Casimir inequalities for a spin-1 Heisenberg strip with three sites, one triangle and one square per cell

Each cell n ∈ ℤ has spins aₙ, bₙ and cₙ of length 1 (ħ = 1), and

H = Σₙ [aₙ·bₙ + aₙ·cₙ + aₙ·bₙ₊₁ + bₙ·bₙ₊₁ + bₙ·cₙ₊₁ + cₙ·aₙ₊₂].

Bound the ground-state energy per cell, e, in exact rationals by adding angular momenta.

Bounds are rounded outwards (lower ones down, upper ones up), but a fraction's decimal after ≈ is rounded to the nearest. The gap and percentages come from the printed bounds, and the one after “at most” is rounded up.

Averaged over n, let x = ⟨aₙ·bₙ⟩, y = ⟨aₙ·cₙ⟩, z = ⟨aₙ·bₙ₊₁⟩, u = ⟨bₙ·bₙ₊₁⟩, v = ⟨bₙ·cₙ₊₁⟩ and w = ⟨cₙ·aₙ₊₂⟩, so that e = x + y + z + u + v + w. A block here is two groups of spins, with one coupling inside each and one between them. The pairs in a group of total length A add up to [A(A + 1) − Σs(s + 1)]/2, and groups of lengths A ≥ B have a scalar product in [−B(A + 1), AB]. A block's lowest level is a linear inequality on the means, and a linear program combines these.

Single bonds give x ≥ −2, y ≥ −2, z ≥ −2, u ≥ −2, v ≥ −2 and w ≥ −2, so e ≥ −2 − 2 − 2 − 2 − 2 − 2 = −12.

Blocks of three spins:
- (a₁ + b₁ + b₂)² ≥ 0 puts its three pairs' sum at or above (0 − 3×2)/2, so x + z + u ≥ −3 (the last optimum had −6).
- c₂·(b₁ + a₂) ≥ −1×(2 + 1), so y + v ≥ −3 (was −4).
- c₁·(a₁ + a₃) ≥ −1×(2 + 1), so y + w ≥ −3 (was −4).
- c₂·(b₁ + a₄) ≥ −1×(2 + 1), so v + w ≥ −3 (was −4).
Then e = (x + z + u) + (1/2)(y + v) + (1/2)(y + w) + (1/2)(v + w) ≥ −3 − 3/2 − 3/2 − 3/2 = −15/2 = −7.5. An optimal point is x = −1, y = −3/2, z = −1, u = −1, v = −3/2, w = −3/2.

Blocks of four spins:
- c₂·(b₁ + a₂ + a₄) ≥ −1×(3 + 1), so y + v + w ≥ −4 (was −9/2).
Then e = (x + z + u) + (y + v + w) ≥ −3 − 4 = −7. An optimal point is x = −1, y = −1, z = −1, u = −1, v = −1, w = −2. Such blocks of five or six gain nothing in x, y, z, u, v and w alone.

Bring in the uncoupled p = ⟨bₙ·aₙ₊₁⟩, q = ⟨aₙ·aₙ₊₂⟩ and r = ⟨bₙ·aₙ₊₃⟩, which must cancel in the end:
- With a₁ + b₂ of length 0, 1 or 2, 2 b₁·(a₁ + b₂) + a₁·b₂ is at least 0 − 2 = −2, −4 − 1 = −5 or −6 + 1 = −5, so 2x + z + 2u ≥ −5.
- With b₁ + a₂ + a₄ of length 0, 1, 2 or 3, 3 c₂·(b₁ + a₂ + a₄) + b₁·a₂ + b₁·a₄ + a₂·a₄ is at least 0 − 3 = −3, −6 − 2 = −8, −9 + 0 = −9 or −12 + 3 = −9, so 3y + 3v + 3w + p + q + r ≥ −9.
- With a₁ + b₂ of length 0, 1 or 2, −2 a₃·(a₁ + b₂) + a₁·b₂ is at least 0 − 2 = −2, −2 − 1 = −3 or −4 + 1 = −3, so z − 2p − 2q ≥ −3.
- b₁·a₄ ≤ 1×1, so r ≤ 1.
Then e = (2/3)(x + z + u) + (1/6)(2x + z + 2u) + (1/3)(3y + 3v + 3w + p + q + r) + (1/6)(z − 2p − 2q) − (1/3)r ≥ −2 − 5/6 − 3 − 1/2 − 1/3 = −20/3 ≈ −6.6667. An optimal point is x = −1, y = −1, z = −1, u = −1, v = −5/6, w = −11/6, p = 1/3, q = 2/3, r = 1.

All two-group blocks of up to six among nine consecutive spins (ordered a₁, b₁, c₁, a₂, …), with 24 unknowns, give e ≥ −5.9056 from 24 inequalities, a separate certificate that is not printed. The uncoupled p, q and r were picked with hindsight, by trying subsets of the means in this program's certificate.

From above, take products of blocks in which two groups at full length are coupled to their least total spin. The projection theorem gives the moments, and a bond between blocks has their product. Periods of 1, 2 and 3 cells were searched.
- Single spins, repeated every two cells: point a₁, b₂, c₂ up and b₁, c₁, a₂ down. Then x = −1, y = −1, z = 1, u = −1, v = −1 and w = −1, so e ≤ −4.
- Pairs: nothing lower was found.
- Up to four spins, repeated every two cells: couple b₁ + a₂ + c₃ (spin 3) with b₂ to total spin 2, pointing down, so that, for example, ⟨b₁·b₂⟩ = −4/3, ⟨bᶻ₁⟩ = −8/9 and ⟨bᶻ₂⟩ = 2/3; point a₁, c₂ up. Then x = (−8/9 − 4/3)/2 = −10/9, y = −8/9, z = (2/3 + 64/81)/2 = 59/81, u = (−4/3 − 16/27)/2 = −26/27, v = (−8/9 − 4/3)/2 = −10/9 and w = −8/9, so e ≤ −343/81 ≈ −4.2346.

Numerically, locally translation-invariant density matrices on 7 spins certify e ≥ −6.248 (0.7 s for the best cluster tried), and a matrix-product state of bond dimension 32 certifies e ≤ −5.266 (3 s). The gap between the rational bounds −5.9056 (from all two-group blocks) and −343/81 is 1.67, about 32% of |e| ≈ 5.266. By the numerical bounds, the rational lower bound's own error is at most 39% of that gap.

The matrix-product state has x = −1.132, y = −1.274, z = 0.609, u = −1.088, v = −1.178, w = −1.204, p = 0.843, q = 0.723 and r = 0.734 (uncertified). Its excess over −20/3, which includes its own error, is the sum of each inequality's slack times its multiplier:

inequality | slack | multiplier | product
x + z + u ≥ −3 | 1.389 | 2/3 | 0.926
2x + z + 2u ≥ −5 | 1.169 | 1/6 | 0.195
3y + 3v + 3w + p + q + r ≥ −9 | 0.332 | 1/3 | 0.111
z − 2p − 2q ≥ −3 | 0.477 | 1/6 | 0.080
r ≤ 1 | 0.266 | 1/3 | 0.089

These products, from the rounded means, add up to 1.401.

With coupling J on the w bonds, e = x + y + z + u + v + Jw. Leaving out the uncoupled pairs, the inequalities above give:

J | optimal x, y, z, u, v, w | e ≥
0 to 1 | −1, −2, −1, −1, −1, −1 | −6 − J
1 to 4 | −1, −1, −1, −1, −1, −2 | −5 − 2J